Raising a lower bound a few operators at a time: 4 electrons in 4 orbitals of vinylborane with its C1–H4 and C1–H5 bonds stretched to 1.85 Å, in a state of higher spin

Vinylborane (C₂H₅B, SMILES C=CB, with its heavy atoms numbered from the left), with its C1–H4 and C1–H5 bonds stretched from 1.08 to 1.85 Å. We keep 4 electrons in 4 delocalized RHF/cc-pVDZ orbitals, named by their main parts, and freeze the other 18. Filled in the mean field: 1 = σ(C1–H4), 2 = σ(H4–C1–H5). Empty: 3 = σ*(C1–H4) + σ*(C1–H5), 4 = σ*(C1–H4) − σ*(C1–H5).

Let a_p and b_p remove an up and a down electron from orbital p, and E_pq = a_p†a_q + b_p†b_q. Then H = Σ h_pq E_pq + ½ Σ (pq|rs) (E_pq E_rs − δ_qr E_ps) is defined by these rounded integrals, with h_pq = h_qp and (pq|rs) = (qp|rs) = (rs|pq). Any others are set to zero. That can drop small repulsion integrals, apart from their mean field, which we add to h. With that and the rounding, this H is only a model of the active space. Energies are in millihartree.
h11 = −1755, h22 = −1429, h33 = −1301, h44 = −1249, h12 = 2, h13 = −204, h14 = −2, h23 = 3, h24 = −145, h34 = 2
(11|11) = 487, (11|22) = 383, (11|33) = 420, (11|44) = 437, (22|22) = 369, (22|33) = 378, (22|44) = 384, (33|33) = 425, (33|44) = 399, (44|44) = 480
(12|12) = 99, (13|13) = 112, (14|14) = 49, (23|23) = 100, (24|24) = 101, (34|34) = 95
(11|12) = 2, (11|13) = 108, (11|14) = 2, (11|23) = −5, (11|24) = 70, (11|34) = 2, (22|12) = −4, (22|13) = 13, (22|23) = 4, (22|24) = 12, (22|34) = −4, (33|13) = 35, (33|23) = −2, (44|13) = 76, (44|14) = 2, (44|23) = −2, (44|24) = 87
(12|13) = −3, (12|14) = 7, (12|23) = −69, (12|34) = 88, (13|14) = 2, (13|24) = 86, (13|34) = −2, (14|23) = 43, (14|34) = −7, (23|24) = −4, (23|34) = −79

Here we take a higher spin than the mean field has, and keep the same orbitals and geometry.

E₀ is the lowest energy of this finite-basis H for N↑ = 3 up and N↓ = 1 down electrons. Write u_p = a_p†a_p and d_p = b_p†b_p for the occupations. ⟨H⟩ is linear in the moments, the expectation values of normal-ordered products, which make up the reduced density matrices (RDMs). As H is real, we can take the state to be real, so that a product and its adjoint have the same moment. Minimizing ⟨H⟩ over all values of the moments that meet a chosen set of necessary conditions is a semidefinite program, and gives a lower bound (the variational 2-RDM method, or bootstrap).

The N-representability conditions that we impose are:
- Sum rules: ⟨(N↑ − 3)X⟩ = ⟨(N↓ − 1)X⟩ = 0, where X is 1, a_p†a_q or b_p†b_q.
- Products of occupations have the moments of some probability distribution over determinants. Any other moment has the box bounds ±0.5.
- The square O†O has ⟨O†O⟩ ≥ 0 for every real combination O of the operators in a chosen basis, so that their moment matrix ⟨A†B⟩ is positive semidefinite. It has a block for each way of changing N↑ and N↓: a†a (with b†b and 1), a†b, b†a, aa, ba, bb, a†a†, a†b†, b†b†, a, b, a† and b†. Complete blocks give the P (pair), Q (hole pair) and G (particle–hole) conditions.

This H is small enough to diagonalize, so we do that first. To make a trial state, we take the main kets of the exact lowest state, and optimize and round their amplitudes. This trial state, which we don't normalize, gives an upper bound. In its kets, pq creates the singlet pair a_p†b_q† + a_q†b_p†, pp creates a_p†b_p†, and a lone p creates a_p†.
ψ = 200|11 2 3⟩ + 52|22 1 4⟩ − 30|33 1 4⟩ + 27|11 3 4⟩ + 17|33 1 2⟩ − 17|44 2 3⟩ − 3|11 2 4⟩ − 3|22 3 4⟩ + 2|44 1 2⟩
Its energy is U ≈ −4133.190. The orbitals hold 1.90, 1.02, 0.97 and 0.11 electrons. By the gap we mean U minus the lower bound, and by a gain or loss a rise or fall of the lower bound. We also solve with complete blocks beforehand, and use that bound and E₀ to judge our progress and decide when to stop.

We start with these operators in the basis:
Complete blocks: bb
The bound is then −7484.

At each step we look for single operators or small groups that would rule out the current minimizer, and shortlist them, mainly by cheap estimates that use ψ. We try each candidate by solving again, and keep the one that raises the bound most per operator. Those that we show or work through are picked afterwards: the winner, and a sample that favours large gains and violations. Choices are made before rounding, and ties or very near ties are broken arbitrarily. Gains, losses and computed bounds follow from the rounded gaps, so a very small gain or loss shows as zero. Moments, matrix entries, weights and other diagnostics are each rounded from unrounded values, so they can disagree in the last digits, or show as zero when small. Numbers are computed in floating point unless they are called proved. Proved bounds are rounded outwards, and the windows between them come from the printed numbers. By the minimizer we mean the optimal moments, taken near their analytic centre if they aren't unique.

The dual solution is a certificate: it writes ⟨H⟩ as the bound plus nonnegative terms, such as weighted squares. A term's slack is its value in ψ, so the slacks add up to the gap and show where the bound, or ψ, falls short. In a tight certificate, an operator's square can therefore have a large weight only if the operator nearly annihilates ψ. A certificate's split into squares isn't unique, so squares that we quote in different places can come from different splits.

Step 1. The gap is 3351. We try 24 candidates, and show 7.
Terms with most slack, taking at most one from each block: 224(0.5 + ⟨a1†b3†b1a3⟩) has 112; 224(0.5 + ⟨a1†b1†b3a3⟩) has 112; 202(0.5 + ⟨a2†b4†b2a4⟩) has 101.
The off-diagonal moments that lower the minimizer's energy most, relative to ψ, are ⟨u1b1†b3⟩ = −0.5 (0.09 in ψ; coefficient 216 in ⟨H⟩, counting every term with this moment), ⟨a1†b3†b1a3⟩ = −0.5 (0.00 in ψ; coefficient 224 in ⟨H⟩) and ⟨a1†b1†b3a3⟩ = −0.5 (0.00 in ψ; coefficient 224 in ⟨H⟩).
Gains from some candidates: a1†a3 and b1†b3 → 112; a1†b1 and a3†b3 → 112; b2a1, b3a2 and b4a3 → 234; b3a1, b4a2, b3a3 and b2a4 → 395; b4a2, b3a3 and b2a4 → 259; a1†b2†, a2†b2†, a2†b3† and a3†b2† → 223; a1†b2†, a2†b2† and a3†b2† → 48.
A larger group can help where its members can't. So when progress is slow, we may also add many of a block's operators at once, and repeatedly drop those that the certificate needs least. Of the groups along the way that are small enough for one step (never over 14) and keep over 15% of the gain that the pruning starts with, we take the one that gains most per operator. Blocks that are hardly violated or lack fewer than four operators are left out. A dash means that the operators added gain too little to be worth pruning, or that pruning left no such group.
block | lowest eigenvalue if complete | missing operators | gain from all | group left by pruning | its gain | per operator
a†a | −5.3 | 33 | 3341 | a1†a2, a3†a2, a3†a4, a4†a3, b1†b2, b2†b1, b2†b3, b3†b2, b4†b3 | 1331 | 148
a†b | −2.4 | 16 | 3245 | a1†b1, a1†b3, a1†b4, a2†b1, a2†b2, a2†b3, a2†b4, a3†b1, a3†b2, a3†b3, a4†b1, a4†b2, a4†b3, a4†b4 | 2560 | 183
b†a | −2.2 | 16 | 913 | b1†a1, b1†a2, b1†a3, b1†a4, b2†a1, b2†a2, b2†a3, b2†a4, b3†a1, b3†a2, b3†a3, b3†a4, b4†a1, b4†a4 | 801 | 57
aa | −1.3 | 6 | 94 | – | – | –
ba | −3.7 | 16 | 2935 | b1a1, b2a1, b3a1, b4a1, b1a2, b2a2, b3a2, b1a3, b2a3, b3a3, b4a3, b1a4, b2a4, b3a4 | 2232 | 159
a†a† | −0.88 | 6 | 100 | – | – | –
a†b† | −3.9 | 16 | 2930 | a1†b1†, a1†b4†, a2†b1†, a2†b2†, a2†b3†, a2†b4†, a3†b1†, a3†b2†, a3†b3†, a3†b4†, a4†b1†, a4†b2†, a4†b3†, a4†b4† | 2107 | 151
b†b† | −0.54 | 6 | 4 | – | – | –
a | −0.25 | 4 | 2 | – | – | –
b | −0.49 | 4 | 4 | – | – | –
a† | −0.75 | 4 | 6 | – | – | –
b† | −0.11 | 4 | 1 | – | – | –
We keep a1†b1, a1†b3, a1†b4, a2†b1, a2†b2, a2†b3, a2†b4, a3†b1, a3†b2, a3†b3, a4†b1, a4†b2, a4†b3 and a4†b4.

In tables, O combines the new operators, and perhaps some already in the basis, so that its square has a negative average at the minimizer.

Step 2. The gap is 791. We try 13 candidates, and show 9.
Off the diagonal, the energy is lowered most by ⟨a1†b1†b2a2⟩ = −0.5 (0.00 in ψ; coefficient 198 in ⟨H⟩), ⟨a3†b3†b4a4⟩ = −0.5 (0.00 in ψ; coefficient 190 in ⟨H⟩), ⟨a1†b4†b2a3⟩ = −0.5 (0.00 in ψ; coefficient 172 in ⟨H⟩) and ⟨u4a1†a3⟩ = −0.5 (0.00 in ψ; coefficient 166 in ⟨H⟩).
The minimizer has ⟨a1†b4†b3a3⟩ = 0.5 (0.00 in ψ; coefficient −4 in ⟨H⟩), ⟨u3a1†a2⟩ = 0.50 (0.00 in ψ; coefficient 0 in ⟨H⟩), ⟨a2†b4†b3a3⟩ = 0.5 (0.00 in ψ; coefficient −158 in ⟨H⟩), ⟨u3⟩ = 0.93, ⟨d4⟩ = 0.01, ⟨u1u3⟩ = 0.93, ⟨u2u3⟩ = 0.90 and ⟨d3d4⟩ = 0. For O = a1†a3 + a2†a3 − b3†b4,
⟨O†O⟩ = [⟨u3⟩ − ⟨u1u3⟩] + [⟨u3⟩ − ⟨u2u3⟩] + [⟨d4⟩ − ⟨d3d4⟩] − 2⟨u3a1†a2⟩ − 2⟨a1†b4†b3a3⟩ − 2⟨a2†b4†b3a3⟩ = 0.00 + 0.03 + 0.01 − 1.00 − 1.00 − 1.00 = −2.96, against 0.05 in ψ.
Adding a1†a3, a2†a3 and b3†b4 would constrain ⟨a2†b4†b3a3⟩ and ⟨a1†b4†b3a3⟩, whose box-bound terms have slack 79 + 2 = 81. They gain 79.
Other candidates:
add | O | ⟨O†O⟩ | in ψ | gain
a1†a3, b2†b4 | a1†a3 + b2†b4 | −1.0 | 0.01 | 84
a2†a1, b1†b2 | a2†a1 + b1†b2 | −0.90 | 0.093 | 88
a1†b2 | a1†b2 + 0.7 a2†b2 + 0.7 a3†b1 | −1.4 | <0.01 | 301
a3†b4 | a3†b4 − 0.7 a1†b1 + 0.7 a3†b1 | −1.4 | <0.01 | 300
b4a1, b2a3 | b4a1 + b2a3 | −1.0 | <0.01 | 86
b3a3, b4a4 | b3a3 + b4a4 | −1.0 | 0.03 | 92
a1†b1†, a1†b2†, a3†b2† | a1†b1† + a1†b2† − a3†b2† | −3.0 | 0.02 | 43
a1†b1†, a2†b2† | a1†b1† + a2†b2† | −1.0 | 0.04 | 96
We keep a1†b2, which moves an electron from σ(H4–C1–H5) to σ(C1–H4) and flips its spin. Since a1†b2 puts an electron into the nearly full σ(C1–H4), it nearly annihilates ψ, and its square averages to only 0.0002 there. The new certificate has a1†b2 in the square of a1†b2 − 0.14 a2†b1 + 0.1 a2†b3 − 0.06 a1†b4 + …, with weight 717, and its cross terms with a1†b2 supply all of the coefficient 198 of ⟨a1†b1†b2a2⟩ in ⟨H⟩.

Step 3. The gap is 490. We try 13 candidates, and show 9.
Off the diagonal, the energy is lowered most by ⟨a3†b3†b4a4⟩ = −0.5 (0.00 in ψ; coefficient 190 in ⟨H⟩), ⟨u4b2†b4⟩ = −0.5 (0.00 in ψ; coefficient 174 in ⟨H⟩) and ⟨a1†b4†b2a3⟩ = −0.5 (0.00 in ψ; coefficient 172 in ⟨H⟩).
The minimizer has ⟨a2†b4†b3a3⟩ = 0.5 (0.00 in ψ; coefficient −158 in ⟨H⟩), ⟨u3⟩ = 0.93, ⟨d4⟩ = 0.01, ⟨u2u3⟩ = 0.90 and ⟨d3d4⟩ = 0. For O = a2†a3 − b3†b4,
⟨O†O⟩ = [⟨u3⟩ − ⟨u2u3⟩] + [⟨d4⟩ − ⟨d3d4⟩] − 2⟨a2†b4†b3a3⟩ = 0.03 + 0.01 − 1.00 = −0.96, against 0.04 in ψ.
Adding a2†a3 and b3†b4 would constrain ⟨a2†b4†b3a3⟩, whose box-bound term has slack 79. They gain 76.
Other candidates:
add | O | ⟨O†O⟩ | in ψ | gain
a3†a1, a3†a4, b4†b3 | a3†a1 − a3†a4 − b4†b3 | −2.8 | 0.15 | 89
a3†a1, b4†b2 | a3†a1 + b4†b2 | −0.86 | 0.12 | 64
a3†a1, b4†b2, d4 | a3†a1 + b4†b2 + d4 | −2.9 | 0.13 | 123
a3†a4, b4†b3 | a3†a4 + b4†b3 | −0.91 | 0.088 | 85
a3†b4 | a3†b4 − 0.7 a1†b1 − 0.7 a1†b2 | −1.4 | <0.01 | 384
b3a3, b4a4 | b3a3 + b4a4 | −1.0 | 0.03 | 92
a1†b4†, a3†b2† | a1†b4† + a3†b2† | −1.0 | <0.01 | 86
a1†b4†, a3†b2†, a3†b4† | a3†b2† + 0.7 a1†b4† − 0.7 a3†b4† | −1.4 | 0.02 | 109
We keep a3†b4. Since a3†b4 takes an electron from the nearly empty orbital 4, it nearly annihilates ψ, and its square averages to only 0.0001 there. The new certificate has a3†b4 in the square of a3†b4 − 0.13 a4†b3 − 0.12 a1†b2 + 0.11 a2†b3 + …, with weight 704, and its cross terms with a3†b4 supply all of the coefficient 190 of ⟨a3†b3†b4a4⟩ in ⟨H⟩.

Step 4. The gap is 105.6. We try 13 candidates, and show 8.
Slack in each block or other part of the certificate, leaving out any that rounds to zero: box bounds 105, a†b 1.
(a) The minimizer has ⟨a1†a3†a4a2⟩ = −0.5 (0.00 in ψ; coefficient 90 in ⟨H⟩), ⟨u1⟩ = 0.99, ⟨u2⟩ = 0.97, ⟨u3⟩ = 0.93, ⟨u4⟩ = 0.11, ⟨u1u3⟩ = 0.92 and ⟨u2u4⟩ = 0.08. For O = a1†a3† + a2†a4†,
⟨O†O⟩ = [1 − ⟨u1⟩ − ⟨u3⟩ + ⟨u1u3⟩] + [1 − ⟨u2⟩ − ⟨u4⟩ + ⟨u2u4⟩] + 2⟨a1†a3†a4a2⟩ = 0.00 + 0.00 − 1.00 = −1.00, against 0 in ψ.
Adding a1†a3† and a2†a4† would constrain ⟨a1†a3†a4a2⟩, whose box-bound term has slack 45. They gain 45.0.
(b) The minimizer has ⟨u1u2⟩ = 0.97 and ⟨u3u4⟩ = 0.03. For O = a1†a2 + 0.4 a4†a3,
⟨O†O⟩ = [⟨u2⟩ − ⟨u1u2⟩] + 0.16[⟨u3⟩ − ⟨u3u4⟩] + 0.8⟨a1†a3†a4a2⟩ = 0.00 + 0.14 − 0.40 = −0.26, against 0.15 in ψ.
Adding a1†a2 and a4†a3 would constrain ⟨a1†a3†a4a2⟩, whose box-bound term has slack 45. They gain 36.5.
(c) The minimizer has ⟨a1†a2†a4a3⟩ = −0.5 (0.00 in ψ; coefficient 86 in ⟨H⟩), ⟨u1u4⟩ = 0.10 and ⟨u2u3⟩ = 0.90. For O = a1†a4 − 0.7 a2†a3 − 0.7 a3†a2,
⟨O†O⟩ = [⟨u4⟩ − ⟨u1u4⟩] + 0.49[⟨u3⟩ − ⟨u2u3⟩] + 0.49[⟨u2⟩ − ⟨u2u3⟩] + 1.4⟨a1†a3†a4a2⟩ + 1.4⟨a1†a2†a4a3⟩ = 0.01 + 0.01 + 0.03 − 0.70 − 0.70 = −1.35, against 0.05 in ψ.
Adding a1†a4, a2†a3 and a3†a2 would constrain ⟨a1†a3†a4a2⟩ and ⟨a1†a2†a4a3⟩, whose box-bound terms have slack 45 + 43 = 88. They gain 85.5.
Gains from other candidates: a1†a4 and a2†a3 → 43.7; a1†a4 and a3†a2 → 41.0; a2†a4 and a3†a1 → 38.8; a2a1 and a4a3 → 25.0; a1†a2† and a3†a4† → 43.0.
We keep a1†a4, a2†a3 and a3†a2.

Step 5. The gap is 20.05. We try 30 candidates, and show 7.
(a) The minimizer has ⟨u3a2†a4⟩ = −0.5 (−0.13 in ψ; coefficient 158 in ⟨H⟩), ⟨u3⟩ = 0.92, ⟨u2u3⟩ = 0.89 and ⟨u3u4⟩ = 0.04. For O = a2†a3 − 0.5 a4†a3,
⟨O†O⟩ = [⟨u3⟩ − ⟨u2u3⟩] + 0.25[⟨u3⟩ − ⟨u3u4⟩] + ⟨u3a2†a4⟩ = 0.03 + 0.22 − 0.50 = −0.25, against 0.13 in ψ.
Adding a4†a3 would constrain ⟨u3a2†a4⟩, whose box-bound term has slack 11.8. It gains 11.05.
(b) The minimizer has ⟨u2a1†a3⟩ = 0.5 (0.00 in ψ; coefficient 164 in ⟨H⟩), ⟨u2⟩ = 0.97 and ⟨u1u2⟩ = 0.96. For O = a1†a2 + 0.9 a3†a2,
⟨O†O⟩ = [⟨u2⟩ − ⟨u1u2⟩] + 0.81[⟨u2⟩ − ⟨u2u3⟩] − 1.8⟨u2a1†a3⟩ = 0.01 + 0.06 − 0.90 = −0.83, against 0.060 in ψ.
Adding a1†a2 would constrain ⟨u2a1†a3⟩, whose box-bound term has slack 1.0. It gains 13.32.
Gains from other candidates: u2 → 1.89; u2, a3†a1 and a3†a4 → 13.12; a3†a4 → 11.20; a3a2 and a4a3 → 9.77; a2†a3† and a3†a4† → 12.62.
We keep a1†a2, which moves an electron from σ(H4–C1–H5) to σ(C1–H4). The new certificate has a1†a2 in the square of a1†a4 + 0.99 a1†a2 − 0.28 a2†a3 + 0.06 a3†a2, with weight 16.

Step 6. The gap is 6.73. We try 30 candidates, and show 7.
Terms with most slack: the square of a1†a4 − 0.29 a3†a2 − 0.28 a2†a3 + 0.06 a1†a2 with weight 156 has 2.2; 4.0(0.5 + ⟨a1†a4†a3a2⟩) has 2.0; 4.0(0.5 + ⟨u3a1†a4⟩) has 2.0.
(a) The minimizer has ⟨u2a1†a4⟩ = 0.49 (0.00 in ψ; coefficient 0 in ⟨H⟩), ⟨u2⟩ = 0.96, ⟨u1u2⟩ = 0.95 and ⟨u2u4⟩ = 0.08. For O = a1†a2 + 0.4 a4†a2,
⟨O†O⟩ = [⟨u2⟩ − ⟨u1u2⟩] + 0.16[⟨u2⟩ − ⟨u2u4⟩] − 0.8⟨u2a1†a4⟩ = 0.01 + 0.14 − 0.39 = −0.24, against 0.15 in ψ.
Adding a4†a2 gains 1.73.
(b) The minimizer has ⟨u3a1†a4⟩ = −0.5 (0.00 in ψ; coefficient 4 in ⟨H⟩), ⟨u3⟩ = 0.93, ⟨u4⟩ = 0.11 and ⟨u1u4⟩ = 0.10. For O = a1†a4 + 0.4 u3,
⟨O†O⟩ = [⟨u4⟩ − ⟨u1u4⟩] + 0.16⟨u3⟩ + 0.8⟨u3a1†a4⟩ = 0.01 + 0.15 − 0.40 = −0.24, against 0.16 in ψ.
Adding u3 would constrain ⟨u3a1†a4⟩, whose box-bound term has slack 2.0. It gains 1.97.
(c) The minimizer has ⟨a1†a4†a3a2⟩ = −0.5 (0.00 in ψ; coefficient 4 in ⟨H⟩) and ⟨u3u4⟩ = 0.05. For O = a1†a2 + 0.9 a3†a4,
⟨O†O⟩ = [⟨u2⟩ − ⟨u1u2⟩] + 0.81[⟨u4⟩ − ⟨u3u4⟩] + 1.8⟨a1†a4†a3a2⟩ = 0.01 + 0.05 − 0.90 = −0.84, against 0.056 in ψ.
Adding a3†a4 would constrain ⟨a1†a4†a3a2⟩, whose box-bound term has slack 2.0. It gains 2.17.
Gains from other candidates: a1†a3, a2†a1 and a2†a4 → 4.05; u2 → 1.88; a3a1 and a4a3 → 1.16; a1†a4† and a2†a3† → 2.00.
We keep a3†a4.

Step 7. The gap is 4.56. We try 30 candidates, and show 7.
Slack by part: box bounds 2.00, a†a 2.30, a†b 0.26.
Terms with most slack: the square of a1†a4 − 0.29 a2†a3 − 0.28 a3†a2 + 0.11 a1†a2 + … with weight 155 has 2.2; 4.0(0.5 + ⟨u3a1†a4⟩) has 2.0.
Off the diagonal, the energy is lowered most by ⟨u3a1†a4⟩ = −0.5 (0.00 in ψ; coefficient 4 in ⟨H⟩), ⟨a3†b1†b2a4⟩ = −0.243 (−0.231 in ψ; coefficient 176 in ⟨H⟩), ⟨a1†a2†a4a3⟩ = −0.019 (0.000 in ψ; coefficient 86 in ⟨H⟩) and ⟨a2†a4⟩ = −0.127 (−0.132 in ψ; coefficient −290 in ⟨H⟩).
The minimizer has ⟨u3a1†a4⟩ = −0.5 (0.00 in ψ; coefficient 4 in ⟨H⟩), ⟨u2a1†a4⟩ = 0.50 (0.00 in ψ; coefficient 0 in ⟨H⟩), ⟨u2⟩ = 0.96, ⟨u3⟩ = 0.93, ⟨u4⟩ = 0.11, ⟨u1u4⟩ = 0.11 and ⟨u2u3⟩ = 0.89. For O = a1†a4 − 0.7 u2 + 0.7 u3,
⟨O†O⟩ = [⟨u4⟩ − ⟨u1u4⟩] + 0.49⟨u2⟩ + 0.49⟨u3⟩ − 1.4⟨u2a1†a4⟩ + 1.4⟨u3a1†a4⟩ − 0.98⟨u2u3⟩ = 0.00 + 0.47 + 0.46 − 0.70 − 0.70 − 0.87 = −1.34, against 0.05 in ψ.
Adding u2 and u3 would constrain ⟨u3a1†a4⟩, whose box-bound term has slack 2.00. They gain 1.98, and separately they gain 1.90 and 1.96.
Other candidates:
add | O | ⟨O†O⟩ | in ψ | gain
u2 | a1†a4 − 0.4 u2 | −0.23 | 0.16 | 1.90
a3†a1 | a3†a1 − a3†a4 | −0.86 | 0.12 | 1.81
u3 | a1†a4 + 0.4 u3 | −0.24 | 0.16 | 1.96
a4†a2 | a1†a2 + 0.5 a4†a2 | −0.27 | 0.23 | 1.68
a3a1, a4a3 | a4a3 − 0.5 a3a1 | −0.22 | 0.28 | 1.17
a1†a3†, a3†a4† | a1†a3† − a3†a4† | −1.0 | 0 | 1.98
We keep u3.

If a square averages to −v at the minimizer, forcing it up to zero should raise the bound by about kv²/2, where k is its stiffness. A new operator often gains more than that, since it allows other squares too. One extra solve gives the stiffness of every square: 1/k = gᵀ(∇²Φ)⁻¹g, where g is the gradient of that average with respect to the independent moments, and Φ = −μ Σ log det is the interior-point solver's barrier, summed over the blocks and scalar inequalities, at the central path's point with μ = gap/200. These estimates can be a poor guide, so we leave them out at steps where box bounds account for much of the gap, and out of a step's table, or its set of worked examples, if that has an estimate far above the gap.

Step 8. The gap is 2.595. We try 32 candidates, and show 11.
(a) The minimizer has ⟨a1†a4†a3a2⟩ = −0.024 (0.000 in ψ; coefficient 4 in ⟨H⟩), ⟨u2⟩ = 0.963, ⟨u4⟩ = 0.114, ⟨d1⟩ = 0.90, ⟨u1u2⟩ = 0.954, ⟨u3u4⟩ = 0.046, ⟨d1d2⟩ = 0, ⟨a1†b1†b2a2⟩ = −0.001 and ⟨a3†b1†b2a4⟩ = −0.242. For O = a3†a4 + 0.9 a1†a2 + 0.3 b2†b1,
⟨O†O⟩ = [⟨u4⟩ − ⟨u3u4⟩] + 0.81[⟨u2⟩ − ⟨u1u2⟩] + 0.09[⟨d1⟩ − ⟨d1d2⟩] + 1.8⟨a1†a4†a3a2⟩ + 0.6⟨a3†b1†b2a4⟩ + 0.54⟨a1†b1†b2a2⟩ = 0.068 + 0.007 + 0.081 − 0.043 − 0.145 − 0.001 = −0.033, against 0.0076 in ψ.
Adding b2†b1 would give the enlarged matrix the lowest eigenvalue −0.018, whose eigenvector's square has stiffness 1800, which suggests a gain of 0.29. It gains 0.095. The new minimizer satisfies this square mainly by moving ⟨a1†a4†a3a2⟩ from −0.024 to −0.003.
(b) The minimizer has ⟨u4a1†a2⟩ = −0.040 (0.00 in ψ; coefficient 0 in ⟨H⟩), ⟨u1u4⟩ = 0.105 and ⟨u2u4⟩ = 0.077. For O = a1†a4 − 0.7 a2†a4,
⟨O†O⟩ = [⟨u4⟩ − ⟨u1u4⟩] + 0.49[⟨u4⟩ − ⟨u2u4⟩] + 1.4⟨u4a1†a2⟩ = 0.009 + 0.018 − 0.056 = −0.029, against 0.024 in ψ.
Adding a2†a4 would give eigenvalue −0.027 and stiffness 6.4, so we expect 0.002. It gains 0.007. The new minimizer satisfies this square mainly by moving ⟨u4a1†a2⟩ from −0.040 to −0.009.
(c) The minimizer has ⟨a1†a2†a4a3⟩ = −0.019 (0.000 in ψ; coefficient 86 in ⟨H⟩), ⟨u1⟩ = 0.991 and ⟨u3⟩ = 0.932. For O = a1†a2† + a3†a4†,
⟨O†O⟩ = [1 − ⟨u1⟩ − ⟨u2⟩ + ⟨u1u2⟩] + [1 − ⟨u3⟩ − ⟨u4⟩ + ⟨u3u4⟩] + 2⟨a1†a2†a4a3⟩ = 0.000 + 0.000 − 0.038 = −0.038, against 0 in ψ.
Adding a1†a2† and a3†a4† would give eigenvalue −0.019 and stiffness 7300, so we expect 1.3. They gain 0.931.
Gains from other candidates: the constant → 0.024; u1 → 0.001; u2 → 0.012; b1†b2 → 0.196; b3†b2 → 0.285; b4†b1 → 1.806; a1†a3† and a2†a3† → 0.012; a2†a3† and a3†a4† → 0.043.
We keep b4†b1. To see why a1†a4 and b4†b1 go together, note that a1†a4|44 2 3⟩ = b4†b1|11 2 3⟩. These kets have amplitudes −17 and 200 in ψ, so they cancel in a1†a4 + 0.085 b4†b1. Its square averages to 0.00032 in ψ, against 0.0066 for a1†a4 alone. The new certificate has b4†b1 in the square of a1†a4 − 0.13 a2†a3 − 0.12 a3†a2 + 0.08 b4†b1 + …, with weight 345, and its cross terms with b4†b1 supply 57 of the coefficient 98 of ⟨a1†b1†b4a4⟩ in ⟨H⟩.

Step 9. The gap is 0.789. We try 31 candidates, and show 6.
Terms with most slack: the square of a1†a4 − 0.13 a2†a3 − 0.13 a3†a2 + 0.08 b4†b1 + … with weight 342 has 0.59.
add | lowest eigenvector of the enlarged matrix | eigenvalue −v | eigenvector's square in ψ | k | kv²/2 | gain
a2†a4 | 0.8 a1†a4 − 0.6 a2†a4 − 0.08 u3 − 0.07 a3†a2 + … | −0.028 | 0.0072 | 7.8 | 0.003 | 0.008
b2†b3 | 0.6 b2†b3 + 0.5 a1†a2 − 0.4 a1†a4 + 0.3 a3†a4 + … | −0.0034 | 0.0031 | 11000 | 0.064 | 0.089
b4†b3 | 0.9 a1†a2 + 0.4 b4†b3 + 0.2 a3†a4 − 0.1 a1†a4 + … | −0.0046 | 0.0041 | 26000 | 0.28 | 0.090
a1†a2†, a3†a4† | 0.7 a1†a2† + 0.7 a3†a4† | −0.0073 | 0 | 11000 | 0.29 | 0.299
a1†a3†, a2†a3† | 0.7 a1†a3† − 0.7 a2†a3† | −0.032 | 0 | 18 | 0.009 | 0.008
a1†a4†, a2†a3† | 0.7 a1†a4† + 0.7 a2†a3† | −0.020 | 0 | 2300 | 0.46 | 0.074
We keep a1†a2† and a3†a4†.

Step 10. The gap is 0.490. We try 30 candidates, and show 8.
Slack by part: a†a 0.405, a†b 0.085.
add | eigenvector | −v | in ψ | k | kv²/2 | gain
a2†a4 | 0.8 a1†a4 − 0.6 a2†a4 + 0.08 a1†a2 − 0.08 u3 + … | −0.020 | 0.0064 | 4.0 | 0.001 | 0.004
a4†a3 | 0.9 a1†a4 − 0.3 a2†a3 + 0.2 a1†a2 + 0.04 a4†a3 + … | −0.00092 | 0.0022 | 220000 | 0.093 | 0.140
u4 | 0.9 a1†a2 + 0.3 u4 + 0.2 a3†a4 − 0.1 a3†a2 + … | −0.0073 | 0.016 | 14 | <0.001 | 0.005
b2†b1 | 0.7 a3†a4 + 0.6 a1†a2 + 0.2 a1†a4 + 0.2 b2†b1 + … | −0.014 | 0.0026 | 3200 | 0.31 | 0.134
b3†b2 | 0.9 a1†a4 − 0.3 a2†a3 − 0.2 b3†b2 + 0.08 b4†b1 + … | −0.00077 | 0.0015 | 450000 | 0.13 | 0.135
b4†b3 | 0.9 a1†a2 + 0.4 b4†b3 + 0.2 a3†a4 − 0.1 a3†a2 + … | −0.0046 | 0.0040 | 38000 | 0.40 | 0.112
a1†a4† | 0.7 a1†a4† − 0.7 a3†a4† + 0.05 a1†a2† | −0.0041 | 0 | 6600 | 0.055 | 0.079
a1†a4†, a2†a3† | 0.7 a1†a4† + 0.7 a2†a3† − 0.1 a1†a2† − 0.1 a3†a4† | −0.019 | 0 | 3400 | 0.61 | 0.164
We keep a4†a3.

Step 11. The gap is 0.350. We try 30 candidates, and show 8.
Terms with most slack: the square of a1†a4 − 0.17 a2†a3 + 0.08 b4†b1 + 0.08 a1†a2 + … with weight 259 has 0.20; the square of a1†b3 + 0.68 a1†b2 − 0.66 a3†b3 + 0.64 a2†b3 + … with weight 167 has 0.07.
add | eigenvector | −v | in ψ | k | kv²/2 | gain
a1†a3 | 0.8 a1†a3 + 0.6 a2†a3 − 0.1 a1†a4 − 0.1 a4†a3 + … | −0.013 | 0.010 | 0.73 | <0.001 | 0.002
u2 | 0.9 a1†a2 + 0.3 a3†a4 − 0.2 u3 + 0.2 u2 + … | −0.0046 | 0.014 | 2.4 | <0.001 | 0.000
a2†a4 | 0.8 a1†a4 − 0.6 a2†a4 + 0.08 a1†a2 − 0.07 u3 + … | −0.019 | 0.0061 | 3.9 | 0.001 | 0.005
u4, d1 | 0.8 a1†a2 − 0.4 u3 + 0.4 d1 + 0.3 u4 + … | −0.018 | 0.013 | 8.3 | 0.001 | 0.006
b1†b3 | 0.9 a1†a2 + 0.3 a3†a4 + 0.1 b1†b3 − 0.1 a1†a4 + … | −0.00035 | 0.011 | 14000 | 0.001 | 0.003
b2†b1 | 0.7 a3†a4 + 0.6 a1†a2 + 0.2 b2†b1 + 0.2 a1†a4 + … | −0.015 | 0.0026 | 3300 | 0.37 | 0.116
b3†b2 | 0.7 a1†a4 − 0.6 a2†a3 − 0.3 b3†b2 + 0.09 a1†a2 + … | −0.0022 | 0.00020 | 130000 | 0.31 | 0.160
a1†a4†, a2†a3† | 0.7 a1†a4† + 0.7 a2†a3† − 0.1 a1†a2† − 0.1 a3†a4† | −0.019 | 0 | 3400 | 0.61 | 0.132
We keep b3†b2.

With 27 operators added, the bound is −4133.380 and the gap is 0.190. We stop here, because little is left to gain in this way.

To judge what completing one block would gain, we can add up kv²/2 over the negative eigenvectors that it would have at the last minimizer:
block | lowest eigenvalue | Σ kv²/2 | gain
a†a | −0.054 | <0.001 | 0.133
b†a | 0.0055 | 0 | 0.000
aa | 0.023 | 0 | 0.000
ba | 0 | 0 | 0.000
a†a† | −0.045 | <0.001 | 0.133
a†b† | 0 | 0 | 0.000
b†b† | 0.023 | 0 | 0.000
Completing every block, which gives all of P, Q and G, would leave a gap of 0.057. Adding the T1 and T2 conditions as well, ⟨O†O + OO†⟩ ≥ 0 for every cubic O, would leave 0.057.

To see which of the first 10 choices still matter, we take each out of the final basis in turn:
operators | gain when added | loss if removed now
a1†b1, a1†b3, a1†b4, a2†b1, a2†b2, a2†b3, a2†b4, a3†b1, a3†b2, a3†b3, a4†b1, a4†b2, a4†b3, a4†b4 | 2560 | 2574
a1†b2 | 301 | 358
a3†b4 | 384 | 314
a1†a4, a2†a3, a3†a2 | 85.5 | 23.90
a1†a2 | 13.32 | 1.939
a3†a4 | 2.17 | 1.970
u3 | 1.96 | 1.949
b4†b1 | 1.806 | 0.260
a1†a2†, a3†a4† | 0.299 | 0.399
a4†a3 | 0.140 | 0.165

Call an orbital full if it holds over 1.5 electrons in ψ, empty if under 0.5, and otherwise half-full. This is what the bound loses when a whole class of operators is taken out of the basis, leaving aside the constant and any linear operators:
takes electrons from | puts them into | operators | loss
half-full | full | 3 | 748
empty | full | 2 | 300
half-full | half-full | 8 | 1672
empty | half-full | 3 | 664
half-full | empty | 3 | 654
full | empty | 2 | 263.7
full | full | 1 | 368
full | half-full | 2 | 605
empty | empty | 1 | 347
full, half-full | – | 2 | 62.6
empty, full | – | 1 | 2.000
half-full, half-full | – | 1 | 2.000
empty, half-full | – | 2 | 62.6
– | full, half-full | 1 | 0.399
– | empty, half-full | 1 | 0.399

A cheaper search takes the candidate with the highest score per operator at each step, without trying the others. Let −v be the lowest eigenvalue that the candidate's block would have at the minimizer, and s the average in ψ of that eigenvector's square. From the same start, each score picks up to 14 operators, and stops sooner if it finds no candidate that fits. These are its picks, and the gap after each:
By the violation v: a1†b2†, a2†b2† and a3†b2† → 3303; a2†b1† → 3131; a1†b1† → 3022; a3†b1† → 2892; a2†b3† → 2670; a2†b4† → 2556; a3†b4† → 2312; a1†b3† → 1989; a1†b4† → 1800; a4†b1† → 1562; a4†b3† → 1250; a4†b2† → 1000.
By the relative violation v/(v + s): a1†b1 and a1†b3 → 3291; a2†b2 → 3123; a2†b4 → 2974; a3†b3 → 2678; a4†b2 → 2441; a4†b4 → 2100; a3†b4 → 2092; a3†b1 → 1691; a1†b2 → 1593; a1†b4 → 1501; a2†b1 → 1333; a4†b3 → 1087; a2†b3 → 795.
By their product v²/(v + s): a1†b2†, a2†b2† and a3†b2† → 3303; a2†b3† → 3128; a2†b1† → 2912; a1†b1† → 2800; a3†b1† → 2670; a2†b4† → 2556; a3†b4† → 2312; a1†b3† → 1989; a1†b4† → 1800; a4†b1† → 1562; a4†b3† → 1250; a3†b3† → 942.
The search above, which also added many operators at once and pruned them, left 791 after 14 operators.

The sum-of-squares certificate for the conditions that we chose, rounded to rational numbers and verified in exact arithmetic, proves E₀ ≥ −4133.381. These are some of its main squares:
weight | operator | slack
890 | a1†b4 − 0.1 a2†b3 − 0.1 a3†b2 − 0.05 a1†b2 + … | 0.003
739 | a2†b3 − 0.13 a3†b2 − 0.12 a4†b1 + 0.1 a3†b4 + … | 0.001
698 | a3†b4 − 0.14 a4†b3 − 0.14 a1†b2 − 0.06 a2†b1 + … | <0.0001
550 | a1†b2 − 0.19 a2†b1 − 0.1 a4†b3 + 0.07 a3†b2 + … | 0.001
135 | a1†a4 − 0.32 a2†a3 − 0.17 b3†b2 + 0.09 a1†a2 + … | 0.049
10 | a2†a3 − 0.86 a1†a2 + 0.54 b3†b2 − 0.25 a3†a4 + … | 0.092
Note that a2†b3|33 1 4⟩ = −a4†b1|11 2 3⟩. These kets have amplitudes −30 and 200 in ψ, so they cancel in a2†b3 − 0.15 a4†b1. Its square averages to 0 in ψ, against 0.020 for a2†b3 alone.

With the trial state, we have proved −4133.381 ≤ E₀ ≤ −4133.189, a window of 0.192. Our earlier diagonalization gave E₀ ≈ −4133.247, so the lower bound is off by 0.134 and the upper by 0.058.